H₆⁵⁺ as a trigonal prism: a two-sided bound from Temple's inequality, with the next level bounded by Sturmians

An electron moves around these fixed nuclei, with positions (x, y, z) in bohr:
  1: charge 1 at (0.58, 0, 0.5)
  2: charge 1 at (−0.29, 0.5, 0.5)
  3: charge 1 at (−0.29, −0.5, 0.5)
  4: charge 1 at (0.58, 0, −0.5)
  5: charge 1 at (−0.29, 0.5, −0.5)
  6: charge 1 at (−0.29, −0.5, −0.5)
E is the ground-state energy. In atomic units, without the constant repulsion between the nuclei, H = −∇²/2 + V, where V is the sum over the nuclei of −(charge)/(distance from the nucleus). Write Δ for ∇².
A variational calculation with many Gaussians gives E ≈ −5.429 (computed). It guides the search, but the proof does not rely on it. The task is to bound E from both sides, without a basis set. Proved bounds are rounded outwards at each step, and the window comes from the printed bounds.

Let E₁ be the next level among states that are even in y and z, as the lowest one is. On these states (H − E)(H − E₁) ≥ 0, as no level lies between. For a trial state with mean ⟨H⟩ < E₁ and variance σ² = ⟨H²⟩ − ⟨H⟩², that gives
  ⟨H⟩ − σ²/(E₁ − ⟨H⟩) ≤ E ≤ ⟨H⟩ (Temple's inequality).
E₁ may be replaced by a proved lower bound that is still above ⟨H⟩, but not by a variational estimate, which is too high. So first bound E₁ from below.

Let T = (k² − ∇²)/2. By the Birman–Schwinger principle, H has as many levels below −k²/2 as −kT⁻¹V has eigenvalues above k. For one nucleus of charge Z, that operator's eigenvalues are Z/n, and its eigenfunctions are the Sturmians of shell n, which are hydrogen-like orbitals that all have the exponent k. Keep the shells n ≤ N on each nucleus, and raise its other eigenvalues to Z/(N + 1). In the inner product ⟨f|T|g⟩, that gives
  −kT⁻¹V ≤ C + F,
where the number C is the sum of Z/(N + 1) over the nuclei, and F is the sum of Z(1/n − 1/(N + 1)) times the projection on each shell that is kept. F has finite rank, so its eigenvalues are those of a small matrix of the Sturmians' overlaps. These are polynomials times exponentials, such as (1 + kR) exp(−kR) for two 1s Sturmians a distance R apart. If C plus F's second largest eigenvalue on these states is at most k, then E₁ ≥ −k²/2. Here are the smallest such k, rounded up, as shells are added:
  N | size of the matrix | C | k | F's two largest eigenvalues | −k²/2, rounded down
  1 | 2 | 3.000 | 3.48 | 0.749, 0.479 | −6.06
  2 | 9 | 2.000 | 2.77 | 1.649, 0.761 | −3.84
  3 | 24 | 1.500 | 2.65 | 2.204, 1.149 | −3.52
At k = 2.65, the condition was verified in interval arithmetic, which proves E₁ ≥ −3.52.

Terms that are alike share a coefficient, and are written as sums:
  Σ is over all the nuclei
  Σ_K is over the pairs (1, 2), (1, 3), (2, 3), (4, 5), (4, 6) and (5, 6), 1.0 apart
  Σ_L is over the pairs (1, 4), (2, 5) and (3, 6), 1.0 apart
  Σ_M is over the pairs (1, 5), (1, 6), (2, 4), (2, 6), (3, 4) and (3, 5), 1.4 apart
  Σ_U is over the triples (1, 2, 4), (1, 3, 4), (2, 1, 5), (2, 3, 5), (3, 1, 6), (3, 2, 6), (4, 5, 1), (4, 6, 1), (5, 4, 2), (5, 6, 2), (6, 4, 3) and (6, 5, 3)
Inside a sum, a, b and d are the electron's distances from the first, second and third nucleus. So |∇a| = 1 and Δa = 2/a, and c = ∇a·∇b is the cosine of the angle between the directions to the two nuclei. Also r² = x² + y² + z².

Now take ψ = P, with P a combination of Slater-like functions, so that Hψ = VP − ΔP/2. The variance is the mean square of Hψ/ψ − ⟨H⟩, the deviation of the local energy. The tables of regions show where that is large, but do not steer the search. Each round scans a fixed list of functions, with exponents and constants sized from the variational calculation, skipping any that are nearly combinations of those in use. Of the candidates that do not raise ⟨H⟩ too far, it keeps the one that gives the least σ². The others shown are sampled afterwards, favouring a low σ² or ⟨H⟩ but leaving out near-ties with the one kept. These rounds are only computed, and the last state is then treated rigorously.

Using the computed E, draw an exponent at random near 0.9√(−2E), and round it. Start with equal orbitals on all the nuclei, P = Σ(exp(−3a)).
Then ⟨H⟩ ≈ −5.02 and σ² ≈ 14. Temple's correction is about 14/1.5 ≈ 9.3.

Round 1. The variance comes from these regions:
  region | probability | share of σ² | mean deviation there
  within 0.3 of a nucleus | 21% | 87% | 4
  in between | 76% | 13% | −1.1
  over 1 from every nucleus | 3% | under 0.5% | −0.8
Some of the candidates have these Laplacians:
  f = exp(−4√(2 + r²)), Δf = (16r²/(2 + r²) + 4r²/((2 + r²)√(2 + r²)) − 12/√(2 + r²)) exp(−4√(2 + r²)).
  f = Σ(a exp(−3a)), Δf = Σ((2/a − 12 + 9a) exp(−3a)).
  f = Σ(a exp(−10a)), Δf = Σ((2/a − 40 + 100a) exp(−10a)).
  f = Σ_K((a − b) exp(−3a) + (b − a) exp(−3b)), Δf = Σ_K((2/a − 2/b − 12 + 6b/a + 9a − 9b + 6c) exp(−3a) + (−2/a + 2/b − 12 + 6a/b − 9a + 9b + 6c) exp(−3b)).
  f = Σ_M(exp(−1.5a − 1.5b)), Δf = Σ_M((−3/a − 3/b + 4.5 + 4.5c) exp(−1.5a − 1.5b)).
With the coefficients that minimize σ² for each of the 84 candidates, the results include:
  function | its coefficient | ⟨H⟩ | σ²
  exp(−4√(2 + r²)) | 860 | −5.415 | 0.142
  Σ(a exp(−3a)) | 1.7 | −5.292 | 0.626
  Σ(a exp(−10a)) | 1.4 | −4.945 | 11.9
  Σ_K((a − b) exp(−3a) + (b − a) exp(−3b)) | 0.32 | −5.340 | 0.842
  Σ_M(exp(−1.5a − 1.5b)) | 20 | −5.402 | 0.177
  Σ_U(exp(−a − b − d)) | 7.7 | −5.415 | 0.0883
Keep Σ_U(exp(−a − b − d)). Rounded, P = Σ(exp(−3a)) + 8 Σ_U(exp(−a − b − d)).
Then ⟨H⟩ ≈ −5.414 and σ² ≈ 0.089. Temple's correction is about 0.089/1.9 ≈ 0.047.

Round 2. The variance comes from these regions:
  region | probability | share of σ² | mean deviation there
  within 0.3 of a nucleus | 13% | 18% | 0.06
  in between | 84% | 80% | within ±0.005
  over 1 from every nucleus | 3% | 2% | −0.17
Some of the candidates have these Laplacians:
  f = Σ_L(b exp(−3a) + a exp(−3b)), Δf = Σ_L((2/b − 6b/a + 9b − 6c) exp(−3a) + (2/a − 6a/b + 9a − 6c) exp(−3b)).
  f = Σ_K(ab exp(−2a − 2b)), Δf = Σ_K((2a/b + 2b/a − 8a − 8b + 2c + 8ab − 4ac − 4bc + 8abc) exp(−2a − 2b)).
  f = Σ_K((a² − b²) exp(−4a) + (b² − a²) exp(−4b)), Δf = Σ_K((−24a + 8b²/a + 16a² − 16b² + 16bc) exp(−4a) + (8a²/b − 24b − 16a² + 16ac + 16b²) exp(−4b)).
With the coefficients that minimize σ² for each of the 82 candidates, the results include:
  function | its coefficient | ⟨H⟩ | σ²
  Σ_U(abd exp(−a − b − d)) | 0.33 | −5.4198 | 0.0670
  Σ_L(b exp(−3a) + a exp(−3b)) | −2.5 | −5.4271 | 0.0232
  Σ_K(ab exp(−2a − 2b)) | 3.9 | −5.4275 | 0.0196
  Σ_K((a² − b²) exp(−4a) + (b² − a²) exp(−4b)) | 0.17 | −5.4182 | 0.0760
Keep Σ_K(ab exp(−2a − 2b)). Rounded, P = Σ(exp(−3a)) + 2.7 Σ_U(exp(−a − b − d)) + 4 Σ_K(ab exp(−2a − 2b)).
Then ⟨H⟩ ≈ −5.427 and σ² ≈ 0.020. Temple's correction is about 0.020/1.9 ≈ 0.011.

Round 3. The variance comes from these regions:
  region | probability | share of σ² | mean deviation there
  within 0.3 of a nucleus | 13% | 34% | −0.09
  in between | 83% | 64% | 0.01
  over 1 from every nucleus | 4% | 2% | 0.06
Some of the candidates have these Laplacians:
  f = Σ_K(exp(−2a − 2b)), Δf = Σ_K((−4/a − 4/b + 8 + 8c) exp(−2a − 2b)).
  f = Σ_L((a² − b²) exp(−4a) + (b² − a²) exp(−4b)), Δf = Σ_L((−24a + 8b²/a + 16a² − 16b² + 16bc) exp(−4a) + (8a²/b − 24b − 16a² + 16ac + 16b²) exp(−4b)).
  f = Σ_L(exp(−1.5a − 1.5b)), Δf = Σ_L((−3/a − 3/b + 4.5 + 4.5c) exp(−1.5a − 1.5b)).
With the coefficients that minimize σ² for each of the 80 candidates, the results include:
  function | its coefficient | ⟨H⟩ | σ²
  Σ_K(exp(−2a − 2b)) | 1.3 | −5.42884 | 0.00334
  Σ_L((a² − b²) exp(−4a) + (b² − a²) exp(−4b)) | −0.24 | −5.42806 | 0.0153
  Σ_L(exp(−1.5a − 1.5b)) | −1.3 | −5.42834 | 0.0109
Keep Σ_K(exp(−2a − 2b)). Rounded, P = Σ(exp(−3a)) + 2.8 Σ_U(exp(−a − b − d)) + 4.9 Σ_K(ab exp(−2a − 2b)) + 1.3 Σ_K(exp(−2a − 2b)).
Then ⟨H⟩ ≈ −5.4288 and σ² ≈ 0.0034. Temple's correction is about 0.0034/1.9 ≈ 0.0018.
One more round finds a smaller σ², but it is below the search's preset floor on σ², so that state is not kept, and the search stops.

For the last state kept, integration with interval arithmetic on boxes, with separate bounds at the nuclei and far away, gives −5.42900 ≤ ⟨H⟩ ≤ −5.42869 and σ² ≤ 0.00339. Temple's correction is at most 0.00339/1.90 ≤ 0.00179, which proves −5.43079 ≤ E ≤ −5.42869, a window of 0.0021.